Forces and potentials from energy bounds for ¹A₁, ³A₁ and ³B₂ in LiH₂³⁺ (equilateral triangle, R = 0.8 bohr)

Two electrons move in the continuum around fixed nuclei: Li, H(1) and H(2) form an equilateral triangle of side R, where R = 0.8. In atomic units Ĥ = h₁ + h₂ + 1/r₁₂, with h = −∇²/2 − 3/r_Li − 1/r_H(1) − 1/r_H(2). Energies omit the nuclear repulsion, 1/0.8 + 2·3/0.8 = 8.75. The point group is C2v, with Li at (0, 0, 0.28), H(1) at (0, 0.40, −0.42) and H(2) at (0, −0.40, −0.42). In each of the sectors ¹A₁ (totally symmetric), ³A₁ and ³B₂ (transforming like y), the levels are E₀ ≤ E₁ ≤ …, with each multiplet counted once. What does an enclosure of E₀ prove about the exact state?

Bounds are rounded outwards (lower ones and ρ down, upper ones up), and the factor 2λ + 2c − s is rounded up. Relative widths come from the printed numbers.

Certified lower bounds on the levels of h include −7.078 (1a₁), −3.421 (2a₁), −2.921 (1b₂), −2.289 (3a₁), −1.466 (4a₁), −1.444 (2b₂) and −1.317 (3b₂). Their sums bound the levels of Ĥ, as the repulsion is positive. Bazley's projection, 1/r₁₂ ≥ (Q r₁₂ Q)⁻¹ with Q spanned by the pairs of 26 orbitals, restores part of it:

sector | some low configurations without repulsion | Bazley's E₀ ≥ | Bazley's E₁ ≥
¹A₁ | (1a₁)² −14.156, 1a₁ 2a₁ −10.499, 1a₁ 3a₁ −9.367 | −12.497 | −9.348
³A₁ | 1a₁ 2a₁ −10.499, 1a₁ 3a₁ −9.367, 1a₁ 4a₁ −8.544 | −9.603 | −8.708
³B₂ | 1a₁ 1b₂ −9.999, 1a₁ 2b₂ −8.522, 1a₁ 3b₂ −8.395 | −9.148 | −8.088

A normalized ψ of K correlated Gaussians has λ = ⟨Ĥ⟩ and r = (Ĥ − λ)ψ. Even with half its kinetic energy, h is certified to stay above −11.8. So with T the electrons' kinetic energy and any s > 0, Ĥ + c ≥ (T + s)/2 for c = 23.6 + s/2. Given ρ ≤ E₁ and μ ≥ ⟨r|(Ĥ + c)⁻¹|r⟩, the weighted Temple inequality bounds λ − E₀ by ε = μ(ρ + c)/(ρ − λ). Where Bazley's bound on E₀ is closer, ε is the distance to that. The part χ of ψ orthogonal to the exact state lies above ρ and has ⟨χ|Ĥ − E₀|χ⟩ ≤ ε, so ‖χ‖² ≤ b = ε/(ρ − λ) and ⟨χ|T|χ⟩ ≤ τ = 2ε + (2λ + 2c − s)b. By hydrogen's inequality ⟨χ|1/r|χ⟩ ≤ ‖χ‖‖∇χ‖, its 1/r₁₂ is at most √(bτ), and its Σ1/r over both electrons twice that. For an operator A ≥ 0, √⟨A⟩ obeys the triangle inequality, so the exact mean lies between the two values (√⟨ψ|A|ψ⟩ ± √⟨χ|A|χ⟩)², once the larger is divided by 1 − b. Each step is rounded outwards, with μ covering the rounding of λ, and each ± has one more unit in its last digit for the rounding of the root before it.

¹A₁ has ρ = −9.348, s = 5 and c = 26.1. Some smaller bases give:

K | λ | μ | ε | b | τ | √(T in ψ) ± √τ | exact T
32 | −12.39357 | 0.00114 | 0.00628 | 0.00207 | 0.0590 | 2.787 ± 0.244 | [6.4, 9.3]
64 | −12.393986 | 8.02×10⁻⁵ | 0.000442 | 0.000146 | 0.00416 | 2.7867 ± 0.0646 | [7.40, 8.14]
128 | −12.3940127 | 8.69×10⁻⁶ | 0.0000478 | 1.57×10⁻⁵ | 0.000448 | 2.7867 ± 0.0213 | [7.64, 7.89]

At K = 256 (76 s), λ = −12.39401549 and μ = 1.24×10⁻⁶. Rounding up, ε = 0.00000682, b = 0.00000682/3.04601549 = 2.24×10⁻⁶, τ = 2·0.00000682 + 22.42·2.24×10⁻⁶ = 6.39×10⁻⁵ and √(bτ) = 1.20×10⁻⁵.

A | mean in ψ | its root ± √(bound in χ) | exact mean | relative width
T | 7.765777 | 2.78671 ± 0.00801 | [7.721, 7.811] | 1.2%
1/r₁₂ | 1.632294 | 1.27761 ± 0.00348 | [1.623, 1.642] | 1.2%
Σ1/r_Li | 5.425556 | 2.32928 ± 0.00491 | [5.402, 5.449] | 0.87%
Σ1/r_H(1) | 2.757710 | 1.66064 ± 0.00491 | [2.741, 2.775] | 1.2%

³A₁ has ρ = −8.708, s = 5 and c = 26.1. Some smaller bases give:

K | λ | μ | ε | b | τ | √(T in ψ) ± √τ | exact T
32 | −9.5893 | 0.00287 | 0.0137 | 0.0156 | 0.465 | 2.702 ± 0.683 | [4.0, 11.7]
64 | −9.59043 | 0.000300 | 0.00592 | 0.00671 | 0.200 | 2.702 ± 0.449 | [5.0, 10.0]
128 | −9.590537 | 3.23×10⁻⁵ | 0.000637 | 0.000722 | 0.0216 | 2.702 ± 0.148 | [6.5, 8.2]

At K = 256 (72 s), λ = −9.5905478 and μ = 4.99×10⁻⁶. Rounding up, ε = 0.0000984, b = 0.0000984/0.8825478 = 0.000112, τ = 2·0.0000984 + 28.02·0.000112 = 0.00334 and √(bτ) = 0.000612.

A | mean in ψ | its root ± √(bound in χ) | exact mean | relative width
T | 7.29925 | 2.7017 ± 0.0579 | [6.98, 7.62] | 8.8%
1/r₁₂ | 0.86960 | 0.9325 ± 0.0249 | [0.823, 0.917] | 11%
Σ1/r_Li | 4.14516 | 2.0360 ± 0.0351 | [4.00, 4.29] | 7.0%
Σ1/r_H(1) | 2.66196 | 1.6316 ± 0.0351 | [2.54, 2.78] | 9.0%

³B₂ has ρ = −8.088, s = 5 and c = 26.1. Some smaller bases give:

K | λ | μ | ε | b | τ | √(T in ψ) ± √τ | exact T
32 | −9.1366 | 0.00192 | 0.0114 | 0.0109 | 0.339 | 2.534 ± 0.584 | [3.8, 9.9]
64 | −9.13733 | 0.000243 | 0.00418 | 0.00399 | 0.124 | 2.535 ± 0.354 | [4.7, 8.4]
128 | −9.137420 | 3.60×10⁻⁵ | 0.000618 | 0.000589 | 0.0183 | 2.535 ± 0.137 | [5.7, 7.2]

At K = 256 (74 s), λ = −9.1374322 and μ = 5.81×10⁻⁶. Rounding up, ε = 0.0000998, b = 0.0000998/1.0494322 = 9.51×10⁻⁵, τ = 2·0.0000998 + 28.93·9.51×10⁻⁵ = 0.00296 and √(bτ) = 0.000531.

A | mean in ψ | its root ± √(bound in χ) | exact mean | relative width
T | 6.42387 | 2.5345 ± 0.0546 | [6.14, 6.71] | 8.9%
1/r₁₂ | 0.81712 | 0.9039 ± 0.0232 | [0.775, 0.860] | 10%
Σ1/r_Li | 3.86136 | 1.9650 ± 0.0327 | [3.73, 4.00] | 7.0%
Σ1/r_H(1) | 2.39718 | 1.5483 ± 0.0327 | [2.29, 2.50] | 8.8%

The total energy E is E₀ ∈ [λ − ε, λ] plus the centres' own 8.75. The virial theorem gives the force on a uniform stretch, −R dE/dR = E + ⟨T⟩:

state | E | E + ⟨T⟩ | dE/dR | the frame tends to
¹A₁ | [−3.6441, −3.6440] | [4.0769, 4.1670] | [−5.21, −5.09] | expand
³A₁ | [−0.8407, −0.8405] | [6.1393, 6.7795] | [−8.48, −7.67] | expand
³B₂ | [−0.3876, −0.3874] | [5.7524, 6.3226] | [−7.91, −7.19] | expand

The exact means are ordered (with overlapping ones in braces) as follows.
T: ³B₂ < ³A₁ < ¹A₁
1/r₁₂: {³B₂, ³A₁} < ¹A₁
Σ1/r_Li: {³B₂, ³A₁} < ¹A₁
Σ1/r_H(1): ³B₂ < {³A₁, ¹A₁}